The vertical quartet–sextet gap of MnS, by partitioning

MnS has a bond of 2.06 Å, with z pointing from Mn to S. Ĥ is the Coulomb Hamiltonian of 13 electrons (28 more are frozen) in 10 orbitals: 9σ² 10σ² 4π⁴ 1δ² 11σ¹ 5π² of Hartree–Fock (ROHF) in def2-TZVP, and the virtual combination closest to the MINAO space. Its rounded integrals define a finite-basis problem, not the continuum one. Energies are in mEh, with totals counted from E(ROHF) = −1547.352 Eh. The spin-averaged Fock levels are 9σ −805 (90% on S), 10σ −345 (77% on S), 4π −310 (95% on S), 1δ −176 (100% on Mn), 11σ −170 (99% on Mn), 5π −163 (96% on Mn) and 12σ 52 (69% on Mn). Percentages are uncertified weights of orbitals on atoms and, below, of vectors in excitations i → a of the ROHF determinant (only the largest are listed). The active orbitals are then relaxed to minimize the mean energy of the two states below (CASSCF), and keep their names.

Bound G = E(sextet) − E(quartet) between the lowest states of each spin in these orbitals (labels in C₂v), from growing sets of perturbatively selected configurations. Bounds are rounded outwards. Widths are taken from the printed bounds; other table entries, intermediate steps and diagnostics use unrounded values.

As an exception, the bounds on G come from the printed bounds on the two energies. The Ritz bound U is rounded up.

Each set starts from the heaviest configuration in its spin's lowest state, as found by an untimed diagonalization. The kept configurations give a Ritz bound U, with residual r. Replacing Ĥ's block among the others by anything smaller gives a lower bound, as a small Schur complement. Two choices are a flat floor q, and a scaled diagonal U + κ(D − U), with D each configuration's mean energy. The best q and κ are found from that whole block, and proved by Cholesky factorizations. For small r, the scaled bound is usually about U − e₂/κ, where e₂ = Σr²/(D − U) is the second-order correction.

The quartet (2320 ⁴B₁ states) starts from 4π → 12σ. Left outside is a state that is 38% 5π → 1δ, too low for a useful κ. 
kept | ms | U | ‖r‖ | q | flat bound | e₂ | κ | scaled bound | state that limits κ
14 | 2000 | 104.8 | 162 | 97 | −79.8 | – | – | – | 38% 5π → 1δ
18 | 4300 | 68.0 | 153 | 98 | −93.6 | 52.3 | 0.12 | −73.6 | 31% 5π → 1δ
37 | 4400 | 20.3 | 98.1 | 98 | −79.0 | 12.4 | 0.25 | −22.9 | 21% 5π → 1δ
132 | 4300 | 7.9 | 35.8 | 134 | −110.4 | 1.39 | 0.33 | −10.8 | 33% 4π 11σ → 1δ 12σ
398 | 3600 | 6.09 | 14.0 | 169 | −43.05 | 0.120 | 0.46 | 5.77 | 17% 4π 1δ 11σ → 5π² 12σ
1047 | 5800 | 5.953 | 2.55 | 451 | 5.930 | 0.00258 | 0.58 | 5.946 | 21% 10σ 4π 11σ → 1δ² 12σ
With 398 kept, the scaled bound is 0.18 under the uncertified 5.950, and the flat one 49. Plain U − e₂ is no bound: with 18 kept it gives 15.7, above that 5.950.

The sextet (522 ⁶A₁ states) starts from ROHF's occupations. Its largest second-order terms are 12.1 (10σ → 12σ), 10.0 (10σ² → 12σ²) and 2.92 (10σ 4π → 5π 12σ). With a residual norm of 101.52 and q = 40, the flat bound is 28.97 − √(11.03² + 101.52²) ≈ −73.2.
kept | ms | U | ‖r‖ | q | flat bound | e₂ | κ | scaled bound | state that limits κ
1 | 61 | 18.0 | 102 | 40 | −73.2 | 29.1 | 0.11 | −62.0 | 73% 10σ → 12σ
7 | 62 | 4.5 | 113 | 114 | −79.5 | 26.6 | 0.37 | −59.6 | 46% 4π 11σ → 5π 12σ
15 | 63 | −18.3 | 62.9 | 133 | −62.4 | 5.99 | 0.47 | −32.5 | 25% 4π 11σ → 5π 12σ
46 | 59 | −24.6 | 30.4 | 136 | −46.3 | 1.08 | 0.51 | −27.4 | 34% 4π² → 1δ 12σ
109 | 68 | −25.72 | 10.9 | 178 | −26.56 | 0.0863 | 0.60 | −25.88 | 33% 10σ → 1δ
235 | 110 | −25.813 | 1.58 | 454 | −25.821 | 0.00131 | 0.63 | −25.818 | 19% 9σ 10σ 4π → 1δ 5π 12σ
With 109 kept, the scaled bound is 0.065 under the uncertified −25.815, and the flat one 0.74. Plain U − e₂ is no bound: with 1 kept it gives −11.1, above that −25.815. Ignoring the signs outside the kept 109, as Gershgorin's discs do, would cut κ from 0.60 to 0.21.

Factorizations show that no other symmetry of either spin in this space falls below its bound. Row by row, with the better lower bound, G lies in [−166.8, 97.8], [−127.6, 78.1], [−52.8, 4.6], [−35.3, −13.8], [−31.97, −31.49] and [−31.771, −31.759]. The last is [−0.8646, −0.8642] eV, with a width of 0.038% of the uncertified |G| = 31.76 mEh. In this space the sextet is lower, as row 4 is the first to show.

Varying Mn–S, with new orbitals and about 45% kept:
Mn–S | quartet | energy | sextet | energy | G
1.80 Å | ⁴B₁, 39% 5π → 11σ | [73.770, 73.804] | ⁶A₁, 79% ROHF's occupations | [35.528, 35.538] | [−38.276, −38.232]
2.06 Å | ⁴B₁, 64% 4π → 12σ | [5.946, 5.953] | ⁶A₁, 73% ROHF's occupations | [−25.818, −25.813] | [−31.771, −31.759]
2.30 Å | ⁴B₁, 81% 4π → 12σ | [−16.105, −16.102] | ⁶B₁, 82% 4π → 12σ | [−45.098, −45.095] | [−28.996, −28.990]
2.50 Å | ⁴B₁, 81% 4π → 12σ | [−14.419, −14.417] | ⁶B₁, 79% 4π → 12σ | [−46.051, −46.048] | [−31.634, −31.629]

So G is higher at 2.30 Å than at any other value shown.